Do the charges −1, −1.05 and 1.05 bind at masses 1, 0.8 and 4?

In the 3D continuum (ħ = 1), three particles with masses 1, 0.8 and 4 and charges −1, −1.05 and 1.05 have
H = p₁²/2 + 5p₂²/8 + p₃²/8 + 1.05/r₁₂ − 1.05/r₁₃ − 1.1025/r₂₃.
E is the bottom of the spectrum at zero total momentum.

Final and intermediate bounds are rounded outwards (lower ones down, upper ones up), with their coefficients rounded in the safe direction and the masses around a fixed centre up. Percentages come from the printed numbers.

1. The threshold. The atom 13 has reduced mass 0.8 and energy −0.441 and the atom 23 has reduced mass 2/3 and energy −0.40516875, so binding means E < −0.441. Far away, particle 2 feels −0.0525/r, which guarantees some binding but not how much.

2. One exponential. Any state's mean energy bounds E from above. Put r₁₂ = x + y, r₁₃ = x + z, r₂₃ = y + z, with volume r₁₂r₁₃r₂₃ dx dy dz. For the weight exp(−αx − βy − γz), let Π = αβγ. In units of 1/Π³, the overlap (the integral of 1) is 2(α + β + γ)(αβ + αγ + βγ) − 4Π, and the integral of 1/r₁₂ is 2α²β² + (α + β + γ)Π. By parts, ψ = e^(−F) has ⟨p²⟩ = ⟨∇²F⟩/2. Between two exponentials with exponents a, b and a′, b′ at a particle, its p² gives (a + b)(a′ + b′) − (ab′ + a′b)(1 − cos θ), with θ the angle there, and the integral of 1 − cos θ₁ is 4α²(β + γ). Take ψ = exp(−5r₁₃ − r₂₃/2).
ψ² has (α, β, γ) = (10, 1, 11), Π = 110 and overlap 2·22·131 − 4·110 = 5324. 1/r₁₂ gives 2·10² + 2420 = 2620, 1/r₁₃ gives 2·110² + 2420 = 26620 and 1/r₂₃ gives 2·11² + 2420 = 2662.
Then p₁² gives 5·26620 = 133100, p₂² gives (1/2)·2662 = 1331 and p₃² gives 5·26620 + (1/2)·2662 = 134431. The kinetic energy is (1/2)·133100 + (5/8)·1331 + (1/8)·134431 = 336743/4 and the net attraction is −1.05·2620 + 1.05·26620 + 1.1025·2662 = 28134.855.
Multiplying the exponents by λ gives ⟨H⟩ ≤ 15.8125λ² − 5.28453λ. At λ ≈ 0.1671, E ≤ −5.28453²/(4·15.8125) ≤ −0.44152. That is 0.12% below −0.441.

3. Two exponentials. Take ψ = φ + 0.8χ, with φ = exp(r₁₂ − 3r₁₃ − 5r₂₃) and χ = exp(−5r₁₃ − r₂₃).
φ² has (α, β, γ) = (4, 8, 16), Π = 512 and overlap 2·28·224 − 4·512 = 10496. 1/r₁₂ gives 2·32² + 14336 = 16384, 1/r₁₃ gives 2·64² + 14336 = 22528 and 1/r₂₃ gives 2·128² + 14336 = 47104.
Then p₁² gives −16384 + 3·22528 = 51200, p₂² gives −16384 + 5·47104 = 219136 and p₃² gives 3·22528 + 5·47104 = 303104. The kinetic energy is (1/2)·51200 + (5/8)·219136 + (1/8)·303104 = 200448 and the net attraction is −1.05·16384 + 1.05·22528 + 1.1025·47104 = 58383.36.
φχ has (α, β, γ) = (7, 5, 14), Π = 490 and overlap 2·26·203 − 4·490 = 8596. 1/r₁₂ gives 2·35² + 12740 = 15190, 1/r₁₃ gives 2·98² + 12740 = 31948 and 1/r₂₃ gives 2·70² + 12740 = 22540. The three 1 − cos θ give 3724, 2100 and 9408.
Then p₁² gives 10·8596 + 5·3724 = 104580, p₂² gives 4·8596 + 2100 = 36484 and p₃² gives 48·8596 − 28·9408 = 149184. The kinetic energy is (1/2)·104580 + (5/8)·36484 + (1/8)·149184 = 187481/2 and the net attraction is −1.05·15190 + 1.05·31948 + 1.1025·22540 = 169785/4.
χ² has (α, β, γ) = (10, 2, 12), Π = 240 and overlap 2·24·164 − 4·240 = 6912. 1/r₁₂ gives 2·20² + 5760 = 6560, 1/r₁₃ gives 2·120² + 5760 = 34560 and 1/r₂₃ gives 2·24² + 5760 = 6912.
Then p₁² gives 5·34560 = 172800, p₂² gives 6912 and p₃² gives 5·34560 + 6912 = 179712. The kinetic energy is (1/2)·172800 + (5/8)·6912 + (1/8)·179712 = 113184 and the net attraction is −1.05·6560 + 1.05·34560 + 1.1025·6912 = 37020.48.
Relative to φ², the other two have the weights 1.6·(256/245)³ ≈ 1.825331 and 0.64·(32/15)³ ≈ 6.213784. The sums are about 69136.2 for the norm, 1074860 for the kinetic energy and 365899 for the attraction.
Multiplying the exponents by λ gives ⟨H⟩ ≤ 15.5470λ² − 5.29243λ. At λ ≈ 0.1702, E ≤ −5.29243²/(4·15.5470) ≤ −0.45040.

4. Bazley's lower bound. Since p₃² = (p₁ + p₂)² = 0.24p₁² − 6p₂²/19 + (25/19)(0.76p₁ + p₂)², the kinetic energy is at least that of masses 0.944 and 0.854 around a fixed centre. Without 1.05/r₁₂ the ground state is exp(−0.9912r₁₃ − 0.941535r₂₃), at −0.52038 − 0.51902116875 = −1.03940116875, and the next level is 0.3892658765625 higher. The bare ground state has ⟨r₁₂⟩ = 3/1.9824 + 3/1.88307 − (3·0.9912² + 7·0.9912·0.941535 + 3·0.941535²)/(2·1.932735³) ≤ 2.266, so by Cauchy–Schwarz 1.05/r₁₂ is at least 1.05/2.266 times its projector. That lifts this one state and leaves the next level where it is.
E ≥ −1.03940116875 + min(1.05/2.266, 0.3892658765625) ≥ −0.65014.

Result: −0.65014 ≤ E ≤ −0.45040. The system is bound by at least 0.45040 − 0.441 = 0.0094, or about 2.1% of the atom's binding energy. A large basis gives −0.45443 (uncertified), so the proof finds about 70% of the binding.
Step 3's state has ⟨1/r₁₂⟩ ≤ 0.209, ⟨1/r₁₃⟩ ≈ 0.728 and ⟨1/r₂₃⟩ ≈ 0.323. So it stays below −0.441 while the coefficient of 1/r₁₂ is under 1.05 + 0.0094/0.209 ≥ 1.094.

Second case. Three particles with masses 1, 0.8 and 4 and charges −1, −1.1 and 1.05 have
H = p₁²/2 + 5p₂²/8 + p₃²/8 + 1.1/r₁₂ − 1.05/r₁₃ − 1.155/r₂₃.

1. The threshold. The atom 13 has reduced mass 0.8 and energy −0.441 and the atom 23 has reduced mass 2/3 and energy −0.444675, so binding means E < −0.444675. Far away, particle 1 feels 1/(20r), so any binding has to come from short distances.

2. One exponential. Take ψ = exp(−5r₁₃ − r₂₃/2).
ψ² has (α, β, γ) = (10, 1, 11), Π = 110 and overlap 2·22·131 − 4·110 = 5324. 1/r₁₂ gives 2·10² + 2420 = 2620, 1/r₁₃ gives 2·110² + 2420 = 26620 and 1/r₂₃ gives 2·11² + 2420 = 2662.
Then p₁² gives 5·26620 = 133100, p₂² gives (1/2)·2662 = 1331 and p₃² gives 5·26620 + (1/2)·2662 = 134431. The kinetic energy is (1/2)·133100 + (5/8)·1331 + (1/8)·134431 = 336743/4 and the net attraction is −1.1·2620 + 1.05·26620 + 1.155·2662 = 28143.61.
Multiplying the exponents by λ gives ⟨H⟩ ≤ 15.8125λ² − 5.28617λ. At λ ≈ 0.1672, E ≤ −5.28617²/(4·15.8125) ≤ −0.44179. That is 0.65% above −0.444675.

3. Two exponentials. Take ψ = φ + 2χ/3, with φ = exp(r₁₂ − 10r₁₃ − 4r₂₃) and χ = exp(r₁₂ − 4r₁₃ − 10r₂₃).
φ² has (α, β, γ) = (18, 6, 28), Π = 3024 and overlap 2·52·780 − 4·3024 = 69024. 1/r₁₂ gives 2·108² + 157248 = 180576, 1/r₁₃ gives 2·504² + 157248 = 665280 and 1/r₂₃ gives 2·168² + 157248 = 213696.
Then p₁² gives −180576 + 10·665280 = 6472224, p₂² gives −180576 + 4·213696 = 674208 and p₃² gives 10·665280 + 4·213696 = 7507584. The kinetic energy is (1/2)·6472224 + (5/8)·674208 + (1/8)·7507584 = 4595940 and the net attraction is −1.1·180576 + 1.05·665280 + 1.155·213696 = 746729.28.
φχ has (α, β, γ) = (12, 12, 28), Π = 4032 and overlap 2·52·816 − 4·4032 = 68736. 1/r₁₂ gives 2·144² + 209664 = 251136, 1/r₁₃ gives 2·336² + 209664 = 435456 and 1/r₂₃ gives 2·336² + 209664 = 435456. The three 1 − cos θ give 23040, 23040 and 75264.
Then p₁² gives 27·68736 + 14·23040 = 2178432, p₂² gives 27·68736 + 14·23040 = 2178432 and p₃² gives 196·68736 − 116·75264 = 4741632. The kinetic energy is (1/2)·2178432 + (5/8)·2178432 + (1/8)·4741632 = 3043440 and the net attraction is −1.1·251136 + 1.05·435456 + 1.155·435456 = 683930.88.
χ² has (α, β, γ) = (6, 18, 28), Π = 3024 and overlap 2·52·780 − 4·3024 = 69024. 1/r₁₂ gives 2·108² + 157248 = 180576, 1/r₁₃ gives 2·168² + 157248 = 213696 and 1/r₂₃ gives 2·504² + 157248 = 665280.
Then p₁² gives −180576 + 4·213696 = 674208, p₂² gives −180576 + 10·665280 = 6472224 and p₃² gives 4·213696 + 10·665280 = 7507584. The kinetic energy is (1/2)·674208 + (5/8)·6472224 + (1/8)·7507584 = 5320692 and the net attraction is −1.1·180576 + 1.05·213696 + 1.155·665280 = 794145.6.
Relative to φ², the other two have the weights (4/3)·(3/4)³ = 9/16 and (4/9)·1³ = 4/9. The sums are about 138365.33 for the norm, 8672627 for the kinetic energy and 1484394 for the attraction.
Multiplying the exponents by λ gives ⟨H⟩ ≤ 62.6792λ² − 10.7280λ. At λ ≈ 0.08558, E ≤ −10.7280²/(4·62.6792) ≤ −0.45904.

4. Bazley's lower bound. Since p₃² = (p₁ + p₂)² = 0.07p₁² − 7p₂²/93 + (100/93)(0.93p₁ + p₂)², the kinetic energy is at least that of masses 0.983 and 0.813 around a fixed centre. Without 1.1/r₁₂ the ground state is exp(−1.03215r₁₃ − 0.939015r₂₃), at −0.54187875 − 0.5422811625 = −1.0841599125, and the next level is 0.4064090625 higher. The bare ground state has ⟨r₁₂⟩ = 3/2.0643 + 3/1.87803 − (3·1.03215² + 7·1.03215·0.939015 + 3·0.939015²)/(2·1.971165³) ≤ 2.227, so by Cauchy–Schwarz 1.1/r₁₂ is at least 1.1/2.227 times its projector.
E ≥ −1.0841599125 + min(1.1/2.227, 0.4064090625) ≥ −0.67776.

Result: −0.67776 ≤ E ≤ −0.45904. The system is bound by at least 0.45904 − 0.444675 ≥ 0.01436, or about 3.2% of the atom's binding energy, which step 2's state missed. A large basis gives −0.46463 (uncertified), so the proof finds about 72% of the binding.
Step 3's state has ⟨1/r₁₂⟩ ≤ 0.249, ⟨1/r₁₃⟩ ≈ 0.622 and ⟨1/r₂₃⟩ ≈ 0.467. So it stays below −0.444675 while the coefficient of 1/r₁₂ is under 1.1 + 0.01436/0.249 ≥ 1.157.